Completing the square for H₆⁵⁺ as a crossed double fork

Nucleus 1 (charge 1) is at (0,0,0.24); nucleus 2 (charge 1) is at (0,0,−0.24); nuclei 3,4 (charge 1) are at height z = 0.84, 0.3 from the z axis, at azimuths 0° and 180°; nuclei 5,6 (charge 1) are at height z = −0.84, 0.3 from the z axis, at azimuths 90° and 270°. They are held fixed. An electron in ℝ³, at distances r₁, …, r₆ from them, has H = −½Δ − 1/r₁ − … − 1/r₆ in atomic units. We bound its ground energy E from below by an inequality that holds point by point.

Bounds are rounded outwards (lower ones down, upper ones up). Gaps, and the percentages of them closed, come from the printed numbers.

For any real vector field F, ‖∇ψ + Fψ‖² ≥ 0 shows that E is at least the infimum of W = V + ½div F − ½|F|², V being H's potential. With unit vectors uᵢ pointing away from the nuclei, div uᵢ = 2/rᵢ. So F = u₁ + u₂ + u₃ + u₄ + u₅ + u₆ cancels V exactly, but reaches |F| = 6 far away and proves only E ≥ −18.

The point group D₂d makes the sites within {1,2} and {3–6} equivalent. The distances are
site | to 1 | to 2 | to 3 | to 4 | to 5 | to 6
1 | 0 | 0.48 | 0.671 | 0.671 | 1.12 | 1.12
3 | 0.671 | 1.12 | 0 | 0.6 | 1.73 | 1.73

Keep those cusps but let F = Σ fᵢuᵢ weaken with tᵢ = rᵢ/(rᵢ + 0.8). Then V + ½div F = Σ [(fᵢ − Zᵢ)/rᵢ + ½uᵢ·∇fᵢ], Zᵢ being the charges. Tuning the coefficients, and then searching among round ones nearby, gives
f₁ = 1 − 2.2t₁ + 0.4t₁² + 1.7t₁t₂ + 1.5t₁(t₃+t₄) + 0.5t₁(t₅+t₆),
f₃ = 1 − 1.3t₃ − 2.7t₃² + 0.1t₃t₁ − 0.1t₃t₂ + 0.4t₃t₄ + 0.5t₃(t₅+t₆),
and the others by symmetry. Far away every t is 1, so Σ fᵢ = 2×4.9 + 4×(−1.6) = 3.4 and W = −5.78. At some nearer points, in floating point, with W from the two rounded columns before it:
point | all tᵢ | all fᵢ | V + ½div F | ½F² | W
centroid | 0.23 0.23 0.53 0.53 0.53 0.53 | 1.09 1.09 −0.05 −0.05 −0.05 −0.05 | −5.675 | 0.000 | −5.675
midway 3–4 | 0.43 0.57 0.27 0.27 0.68 0.68 | 1.19 1.62 0.66 0.66 −0.76 −0.76 | −4.704 | 0.872 | −5.576
midway 1–3 | 0.30 0.50 0.30 0.40 0.64 0.64 | 1.13 1.38 0.61 0.33 −0.54 −0.54 | −5.312 | 0.397 | −5.709
midway 1–5 | 0.41 0.17 0.60 0.60 0.41 0.47 | 1.20 1.08 −0.32 −0.32 0.32 0.15 | −5.239 | 0.920 | −6.159
midway 3–5 | 0.29 0.29 0.52 0.55 0.52 0.55 | 1.15 1.15 −0.01 −0.11 −0.01 −0.11 | −5.087 | 1.019 | −6.106
At a nucleus W stays finite, but can depend on the direction of approach: −6.31 ± 0.03 at 1 and −5.28 ± 0.48 at 3. The lowest value that a search finds is −6.362, at the distances 1.1, 0.70, 1.8, 1.6, 0.58, 0.57 from the nuclei. Points prove nothing between them, so interval arithmetic covers space, up to symmetry, with about 80000 boxes, and proves W ≥ −6.37 in all of them and beyond. Hence E ≥ −6.37.

W is concave in the coefficients, so tuning them is a convex problem. The proved floors below come from unrounded coefficients, tuned with a penalty on their size and a margin far away to spare boxes; the last column is the optimum without those, on sample points and uncertified. If ten million boxes give no proof, the penalty is raised, and the table counts only the last try. Gaps are measured from the top of −6.1381 ≤ E ≤ −6.1367, which 17 Sturmian shells give in 3.2 s.
terms in fᵢ | coefficients | E ≥ | gap/(−E) | boxes | time | optimum
tᵢ | 2 | −7.56 | 23% | 7000 | 0.3 s | −7.54
up to tᵢ² | 4 | −6.84 | 11% | 30000 | 0.3 s | −6.82
up to tᵢ⁴ | 8 | −6.76 | 10% | 900000 | 2.2 s | −6.65
up to tᵢ², tᵢtⱼ | 11 | −6.28 | 2.3% | 600000 | 2.6 s | −6.27
up to tᵢ³, tᵢtⱼ | 13 | −6.219 | 1.3% | 2000000 | 6.1 s | −6.216
up to tᵢ⁴, tᵢtⱼ, tᵢ²tⱼ, tᵢtⱼ² | 29 | −6.172 | 0.58% | 4000000 | 17 s | −6.148

From the optimum −6.82, two more powers of tᵢ close 25% of the gap, and the products tᵢtⱼ instead close 80%. Leaving out one product and its symmetric partners lowers the optimum −6.27 to −6.32 for t₁t₃ (0.671 apart) and −6.31 for t₁t₂ (0.48 apart), but widens the fourth row's optimal gap by under a fifth for t₁t₅ (1.12 apart), t₃t₄ (0.6 apart) or t₃t₅ (1.73 apart).